A Peierls distortion of the Hubbard model on the frustrated diamond chain at n = 1

Spin-½ electrons move on an infinite one-dimensional lattice with sites A, B and C in each cell. Each cell's bonds, with the far end's cell offset in brackets, are of two types:
  α (sides): A–B, A–C, B–A(1), C–A(1), with t = 1
  β (short diagonals): B–C, with t = 0.5
Coordination numbers are 4 for A, and 3 for B and C.

  H = −Σ_bonds t T_ij + Σ_sites U d_i,

with T_ij = Σ_σ (c†_iσ c_jσ + h.c.), n_i = n_i↑ + n_i↓ and d_i = n_i↑ n_i↓. Here U = 10. There is n = 1 electron per site, and e is the ground-state energy per site. A static distortion multiplies t by 1 + u on A–B and A–C, and by 1 − u on B–A(1) and C–A(1), at an elastic cost Ku² per site, with |u| ≤ 1. For which K does the minimum of Φ = e(u) + Ku² provably lie at u ≠ 0, and where?

Bounds on e, Φ and |u| are rounded outwards (lower ones down, upper ones up), and the limits on K down. Gaps come from the printed numbers.

Lower bounds come from Anderson's argument. In a symmetry-averaged state equivalent terms have equal means, so one cell of H − μ Σ n_i has the same mean as any cluster operator h with the same total coefficient for each type of term. That mean is at least the lowest level of h over all particle numbers. The equivalent sites are B ~ C. At u ≠ 0 only the symmetries that keep the distortion count, so some types split. The coefficients are optimized on the sites A0 B0 C0 A1, and then on A0 B0 C0 A1 B1 C1 A2 B2, there with T_ij and S_i·S_j allowed on further pairs (S_i the spin at i), in 140 s a point. Sites are named by position, so B1 is site B of cell 1. Upper bounds are from matrix-product states of bond dimension up to 56. The gap between the two is given relative to the energy 0.3076 that the undistorted trial state gains over uncorrelated sites, filled at random so as to minimize just the on-site terms. These have energy 0.

At u = 0, with sites numbered from 1 as listed, the coefficients on four sites, at μ = 4, round to
  h = −4(T_12 + T_13 + T_24 + T_34)/4 − 0.5 T_23 + 10(d_1 + d_4)/2 + 20(d_2 + d_3)/2 − 4(n_1 + n_4)/2 − 8(n_2 + n_3)/2.
With 0, 1, 2, … electrons the lowest levels are about 0.00, −5.61, −10.13, −11.78, −13.388, −10.76, −7.11, −0.61, 6.00. The proved minimum gives e ≥ [−13.3883 + 4 × 3]/3 ≥ −0.4628.

At u = 0.5, the coefficients on four sites, at μ = 4.55, round to
  h = −3(T_12 + T_13)/2 − (T_24 + T_34)/2 − 0.5 T_23 + 10.26 d_1 − 0.26 d_4 + 20(d_2 + d_3)/2 − 4.68 n_1 + 0.13 n_4 − 9.1(n_2 + n_3)/2.
The levels are about 0.00, −7.03, −12.48, −15.109, −15.106, −15.105, −10.69, −4.74, 2.70. The proved minimum gives e ≥ [−15.1086 + 4.55 × 3]/3 = −0.4862. A separate certificate, not shown, has less rounded coefficients, and its own minimum over all particle numbers gives −0.4855.

The table's other lower bounds, including all those on 8 sites, come from separate certificates that are not shown. Unless stated otherwise, what follows uses the better lower bound in each row.
u | lower bound, 4 sites | lower bound, 8 sites | upper bound | gap
0 | −0.4628 | −0.3147 | −0.3076 | 2.3%
0.1 | −0.4630 | −0.3210 | – | –
0.2 | −0.4634 | −0.3380 | −0.3327 | 1.7%
0.3 | −0.4645 | −0.3640 | −0.3603 | 1.2%
0.4 | −0.4698 | −0.3973 | −0.3950 | 0.75%
0.5 | −0.4855 | −0.4367 | −0.4353 | 0.46%
0.6 | −0.5113 | −0.4812 | −0.4804 | 0.26%
0.8 | −0.5903 | −0.5834 | −0.5831 | 0.098%
1 | −0.7006 | −0.7006 | – | –

The lattice distorts if some trial state has Φ below the lower bound at u = 0:
  u = 0.2: (−0.3147 + 0.3327)/0.2² proves it for K < 0.450
  u = 0.3: (−0.3147 + 0.3603)/0.3² proves it for K < 0.506
  u = 0.4: (−0.3147 + 0.3950)/0.4² proves it for K < 0.501
  u = 0.5: (−0.3147 + 0.4353)/0.5² proves it for K < 0.482
  u = 0.6: (−0.3147 + 0.4804)/0.6² proves it for K < 0.460
  u = 0.8: (−0.3147 + 0.5831)/0.8² proves it for K < 0.419
So u ≠ 0 for every K < 0.506. The bound from four sites would reach K < 0.187. If the trial energy at u = 0 were exact, the limit would be 0.627.

A symmetry reverses u, and e is concave in u since H is linear in it. So between grid points e lies above the chords of the lower bounds. At K = 0.41 the best trial state has Φ ≤ −0.4353 + 0.41 × 0.5² ≤ −0.3328.
range of u | slope of the chord | Φ is at least | verdict
0 to 0.1 | −0.063 | −0.3172 | excluded
0.1 to 0.2 | −0.17 | −0.3216 | excluded
0.2 to 0.3 | −0.26 | −0.3271 | excluded
0.3 to 0.4 | −0.333 | −0.3317 | excluded
0.4 to 0.5 | −0.394 | −0.3344 | possible
0.5 to 0.6 | −0.445 | −0.3350 | possible
0.6 to 0.8 | −0.511 | −0.3339 | possible
0.8 to 1 | −0.586 | −0.3210 | excluded
Solving for the crossings, and rounding outwards, leaves 0.41 ≤ |u| ≤ 0.68.

At K = 0.28, u = 0.8 gives Φ ≤ −0.4039, which leaves 0.79 ≤ |u| ≤ 1. At K = 0.8, u = 0 gives Φ ≤ −0.3076, which leaves |u| ≤ 0.19. At K = 3, u = 0 gives Φ ≤ −0.3076, which leaves |u| ≤ 0.07.